Ising octahedron of six spins with a mode that stretches one bond and shortens another

With Pauli matrices X, Y, Z, and no cut-off on the quanta, whose energy is the unit,
H = h + a†a + gV(a + a†), g = 0.5,
h = 0.5(X₁ + X₂ + X₃ + X₄ + X₅ + X₆) + 0.25(Z₁Z₂ + Z₁Z₃ + Z₁Z₄ + Z₁Z₅ + Z₂Z₃ + Z₂Z₄ + Z₂Z₆ + Z₃Z₅ + Z₃Z₆ + Z₄Z₅ + Z₄Z₆ + Z₅Z₆),
V = −Z₁Z₄ + Z₄Z₅.
Enclose the lowest energy E.

Bounds are rounded outwards (lower ones down, upper ones up). Gaps come from the printed numbers.

h has the lowest level −3.279. With |A|² = A†A, dropping |a + gV|² leaves h − 0.25V² ≥ −3.980, where
V² = 2 − 2Z₁Z₅.
The bound ignores the commutators
C = [h, V] = i(Y₁Z₄ + Z₁Y₄ − Y₄Z₅ − Z₄Y₅),
D = [V, C] = −2(X₁ + X₅) − 4X₄ + 4Z₁X₄Z₅,
C†C = 4 + 2(X₁X₄ − Y₁Y₅ − Z₁Z₅ + X₄X₅).

Eigenstates have ⟨[H, Va]⟩ = ⟨(C − V)a − gV²⟩ = 0. Adding cg times this and its adjoint turns the square into |a + g(1 − c)V − gcC|², and leaves h − g²[(1 + c²)V² − c(1 − c)D + c²C†C]. Its lowest level, a lower bound on E for any c, is at least −3.748 at c = 0.15, −3.719 at 0.2, −3.715 at 0.25, −3.736 at 0.3 and −3.848 at 0.4 (near the best of eleven values tried, 20 ms in all). For c = 0.25 the operator is
h − 0.265625V² + 0.046875D − 0.015625C†C = −0.59375 + 0.40625(X₁ + X₅) + 0.5(X₂ + X₃ + X₆) + 0.3125X₄ + 0.25(Z₁Z₂ + Z₁Z₃ + Z₁Z₄ + Z₂Z₃ + Z₂Z₄ + Z₂Z₆ + Z₃Z₅ + Z₃Z₆ + Z₄Z₅ + Z₄Z₆ + Z₅Z₆) − 0.03125(X₁X₄ − Y₁Y₅ + X₄X₅) + 0.8125Z₁Z₅ + 0.1875Z₁X₄Z₅.

The adiabatic bound works with the coordinate q = (a + a†)/2 instead. The zero-point energy of an oscillator of frequency κ gives a†a ≥ (1 − κ²)q² − (1 − κ)/2, and what is left can be minimized at each q. The lowest level of h + qV is concave in q, so it lies above its chords, and its slope is at most 2 in size. At q = 0, ±0.2, …, ±1.2 it is at least −3.279, −3.334, −3.492, −3.731, −4.025, −4.353, −4.703. With κ = 0.3 the worst piece is −2.713 − 1.64q + 0.91q² − 0.35, at q ≈ 0.901, so E ≥ −3.802. A finer and wider grid gives −3.799 at κ = 0.3, and a coherent state at q = 0.75 gives E ≤ −3.384.

Ritz gives −3.494 with 1 quantum, −3.561 with 2, −3.5922 with 4 and −3.5940207 with 8. From below, E ≥ x if every 64×64 pivot Fₙ = h + n − x − (n + 1)g²VFₙ₊₁⁻¹V is positive, where a completed square shows Fₙ ≥ n/2 for large n. With that and Ritz at 18 quanta, E is in [−3.5940215, −3.5940214] (0.1 s). Relative to the shift from h's level (≈ 0.315) the gaps are 123% (square), 38% (commutator) and 65% (adiabatic).

uncertified means | h | V² | D | C†C
lowest level at c = 0 | −3.18 | 3.18 | 9.17 | 7.09
at c = 0.25 | −3.20 | 3.11 | 8.90 | 7.09
Ritz state, with ⟨a†a⟩ ≈ 0.31 | −2.99 | 3.05 | 6.50 | 7.28

As g varies, with the lower bounds on the left:
g | square | commutator (c) | adiabatic (κ) | E | coherent state
0.125 | −3.316 | −3.302 (0.25) | −3.304 (0.95) | [−3.293, −3.292] | −3.278
0.25 | −3.434 | −3.373 (0.25) | −3.374 (0.82) | [−3.338, −3.337] | −3.278
0.375 | −3.648 | −3.504 (0.25) | −3.519 (0.55) | [−3.427, −3.426] | −3.278
0.5 | −3.980 | −3.715 (0.25) | −3.799 (0.3) | [−3.595, −3.594] | −3.384
0.75 | −5.057 | −4.584 (0.15) | −4.906 (0.1) | [−4.470, −4.469] | −4.433
1 | −6.702 | −6.312 (0.05) | −6.607 (0.05) | [−6.128, −6.127] | −6.121